Local energies for Rydberg atoms with blockade on a square with a triangular roof

The bonds ⟨ij⟩ are 1–2, 1–4, 1–5, 2–3, 2–5, 3–4. Each atom is 0 or 1 (excited, at energy δ), and bonded atoms are never both excited. Each allowed flip has amplitude −g. Enclose the lowest eigenvalue E₀ for
  (a) g = 1; δ = −4
  (b) g = 2 on sites 1, 2 and 3 elsewhere; δ = 2 on site 5, −3 on sites 1, 2 and 4 elsewhere

Bounds are rounded outwards (lower ones down, upper ones up). Percentages come from the rounded numbers as printed.

(a) No off-diagonal element is positive, so by Perron–Frobenius some ground state is nonnegative and has every symmetry. Up to the site permutation (1 2)(3 4), the amplitudes (with their weights) are ψ₁ on 00000 (1), ψ₂ on 10000 (2), ψ₃ on 00100 (2), ψ₄ on 00001 (1), ψ₅ on 10100 (2), ψ₆ on 00101 (2). The weight w counts the configurations that share an amplitude. H is symmetric for the squared norm Σ wψ², and ⟨H⟩ = Σ wψ(Hψ)/Σ wψ². On the amplitudes, H acts as
  (Hψ)₁ = −2ψ₂ − 2ψ₃ − ψ₄
  (Hψ)₂ = −ψ₁ − 4ψ₂ − ψ₅
  (Hψ)₃ = −ψ₁ − 4ψ₃ − ψ₅ − ψ₆
  (Hψ)₄ = −ψ₁ − 4ψ₄ − 2ψ₆
  (Hψ)₅ = −ψ₂ − ψ₃ − 8ψ₅
  (Hψ)₆ = −ψ₃ − ψ₄ − 8ψ₆
The row sums are −5, −6, −7, −7, −10, −10, so E₀ ≥ −10 (Gershgorin).

For any positive ψ, the lowest level is a weighted average of the entry-by-entry ratios Hψ/ψ, as the overlap of ψ with that nonnegative ground state shows. So the least ratio is a lower bound (Barta), while ⟨H⟩ is an upper bound. ψ = (1, 1, 1, 1, 2, 2) gives Hψ = (−5, −7, −9, −9, −18, −18), with ratios −5, −7, −9, −9, −9, −9. The least gives E₀ ≥ −9, and ⟨H⟩ = (−5 − 14 − 18 − 9 − 72 − 72)/(1 + 2 + 2 + 1 + 8 + 8) = −95/11 ≤ −8.6363.

ψ = (3, 3, 6, 7, 11, 15) gives Hψ = (−25, −26, −53, −61, −97, −133), with ratios of about −8.33, −8.67, −8.83, −8.71, −8.82, −8.87. The least gives E₀ ≥ −133/15 ≥ −8.8667, and ⟨H⟩ = (−75 − 156 − 636 − 427 − 2134 − 3990)/(9 + 18 + 72 + 49 + 242 + 450) = −3709/420 ≤ −8.8309.

ψ = (8, 8, 17, 20, 30, 44) gives Hψ = (−70, −70, −150, −176, −265, −389), with ratios of about −8.75, −8.75, −8.82, −8.8, −8.83, −8.84. The least gives E₀ ≥ −389/44 ≥ −8.8410, and ⟨H⟩ = (−560 − 1120 − 5100 − 3520 − 15900 − 34232)/(64 + 128 + 578 + 400 + 1800 + 3872) ≤ −8.8325.

Hence −8.8410 ≤ E₀ ≤ −8.8325, a gap of 1.0% of the trial energy's depth below the best unsymmetrized configuration (at −8). Numerically (uncertified) E₀ ≈ −8.83260, so the lower bound has 99% of the slack.

(b) Now
  (Hψ)₁ = −4ψ₂ − 6ψ₃ − 3ψ₄
  (Hψ)₂ = −2ψ₁ − 3ψ₂ − 3ψ₅
  (Hψ)₃ = −3ψ₁ + 4ψ₃ − 2ψ₅ − 3ψ₆
  (Hψ)₄ = −3ψ₁ + 2ψ₄ − 6ψ₆
  (Hψ)₅ = −3ψ₂ − 2ψ₃ + ψ₅
  (Hψ)₆ = −3ψ₃ − 3ψ₄ + 6ψ₆
The row sums are −13, −8, −4, −7, −4, 0, so E₀ ≥ −13.

ψ = (4, 3, 2, 2, 2, 1) gives Hψ = (−30, −23, −11, −14, −11, −6), with ratios of about −7.5, −7.67, −5.5, −7, −5.5, −6. The least gives E₀ ≥ −23/3 ≥ −7.6667, and ⟨H⟩ = (−120 − 138 − 44 − 28 − 44 − 12)/(16 + 18 + 8 + 4 + 8 + 2) = −193/28 ≤ −6.8928.

ψ = (15, 12, 6, 7, 6, 3) gives Hψ = (−105, −84, −42, −49, −42, −21), and the ratios are all equal, so E₀ = −7.